Interstitial ordering on the simple cubic lattice, with a hard core, V₇ and V₈

The infinite simple cubic lattice consists of the integer points (x, y, z), with metric R² = x² + y² + z². Each site has an occupation n = 0 or 1, and H = Σ V nᵢnⱼ, counting each pair once, with couplings labelled by symmetry class. No two particles may form a pair of class 1, 2, 3, 4, 5 or 6. The particles model guest atoms in the large cages of a perovskite framework, ignoring any lower symmetry of the host.

class | R² | example | pairs per site
1 | 1 | (0,0,0) to (1,0,0) | 3
2 | 2 | (0,0,0) to (1,1,0) | 6
3 | 3 | (0,0,0) to (1,1,1) | 4
4 | 4 | (0,0,0) to (2,0,0) | 3
5 | 5 | (0,0,0) to (2,1,0) | 12
6 | 6 | (0,0,0) to (2,1,1) | 12
7 | 8 | (0,0,0) to (2,2,0) | 6
8 | 9 | (0,0,0) to (2,2,1) | 12

Bound the least energy per site E₀ at each filling θ from 0 to close packing, for (V₇, V₈) = (20, −11).

With spatial averages θ = ⟨n⟩ and P = ⟨nᵢnⱼ⟩, the energy per site is E = 6V₇P₇ + 12V₈P₈. An inequality that holds in every state of a small cluster can be averaged over all the cluster's symmetry images. That makes it a linear constraint on these moments in any configuration, periodic or not. Below, a, b, c, … are the values on a cluster's sites, in order, and brackets give the classes of their pairs. Coexisting domains of two structures attain the chord between their points (θ, E). Kanamori's method proves a chord to be E₀ by writing E minus the chord as a sum of nonnegative terms.

For (20, −11), E = 120P₇ − 132P₈. A search of periodic cells suggests these structures, with moments (θ, P₇, P₈):
I: the empty lattice; (0, 0, 0); E = 0
II: particles only where 6x + 5y − 2z ≡ 0 mod 20 (20-site cell); (1/20, 0, 1/60); E = −11/5
III: particles only at (0,0,0), with periods (2,2,0), (2,0,2), (0,2,2) (16-site cell); (1/16, 1/16, 0); E = 15/2

On the 5-site cluster a (0,0,0), b (1,0,0), c (2,1,0), d (2,0,1), e (0,2,2) [ab, ac, ad, bc, bd, cd excluded; ae in class 7; be, ce, de in 8], L₁ = ⟨e(1−a)(1−b)(1−c)(1−d)⟩ = θ − P₇ − 3P₈ ≥ 0.
Chord I–II is exact, as E + 44θ = 44L₁ + 164P₇ ≥ 0.
On the 22-site cluster a (0,0,0), b (1,0,0), c (2,0,0), d (0,1,0), e (1,1,0), f (2,1,0), g (0,2,0), k (1,2,0), l (0,0,1), m (1,0,1), o (2,0,1), p (0,1,1), r (1,1,1), s (2,1,1), t (0,2,1), u (1,2,1), v (2,2,1), w (1,0,2), β (0,1,2), γ (1,1,2), ζ (2,1,2), η (1,2,2), add these lines, whose means follow the arrows:
  −(a + b + c + d + e + f + g + k + l + m + o + p + r + s + t + u + v + w + β + γ + ζ + η) → −22θ
  bη + cg + dζ + fβ + kw + lv + ot → 7P₇
  av + aζ + aη + ct + cβ + cη + go + gw + gζ → 9P₈
Over 39 allowed states the least sum is −1, so L₂ = 1 − 22θ + 7P₇ + 9P₈ ≥ 0.
On a (0,0,−1), b (1,0,−1), c (2,0,−1), d (1,1,−1), e (0,−1,0), f (1,−1,0), g (2,−1,0), k (0,0,0), l (1,0,0), m (2,0,0), o (0,1,0), p (1,1,0), r (2,1,0), s (1,2,0), t (1,−1,1), u (0,0,1), v (1,0,1), w (2,0,1), β (0,1,1), γ (1,1,1), ζ (2,1,1), η (1,0,2), add:
  −(a + b + c + d + e + f + g + k + l + m + o + p + r + t + u + v + w + β + γ + ζ) → −20θ
  aw + cu + dt + er + go − sη → 4P₇
  aζ + cβ + eζ + gβ → 4P₈
Over 41 allowed states the least sum is −1, so L₃ = 1 − 20θ + 4P₇ + 4P₈ ≥ 0.
Chord II–III is not proved: E − (776θ − 779/18) = (1462/9)L₁ + (328/9)L₂ + (41/6)L₃ ≥ 0 falls 41/18 short, at moments (1/18, 1/72, 1/72) for which no structure was found.
Also 1/16 − θ = (1/4)L₁ + (1/16)L₃ + (1/2)P₈, so III is close-packed.

A linear program at fixed θ also bounds E₀, starting from the range that the one-site moment leaves each term alone (Fréchet's inequalities). The table gives its bound at the θ of II and III as larger clusters are admitted, and the worst gap there, relative to |E| = 15/2 of III.

θ | 1/20 | 1/16 | gap
each term alone (Fréchet) | −33/5 | −33/4 | 210%
plus L on ≤ 5 sites | −11/5 | −11/4 | 137%
plus L on ≤ 22 sites | −11/5 | 15/2 | 0

The searches whose results were kept took 2 s, with candidate clusters and inequalities already listed.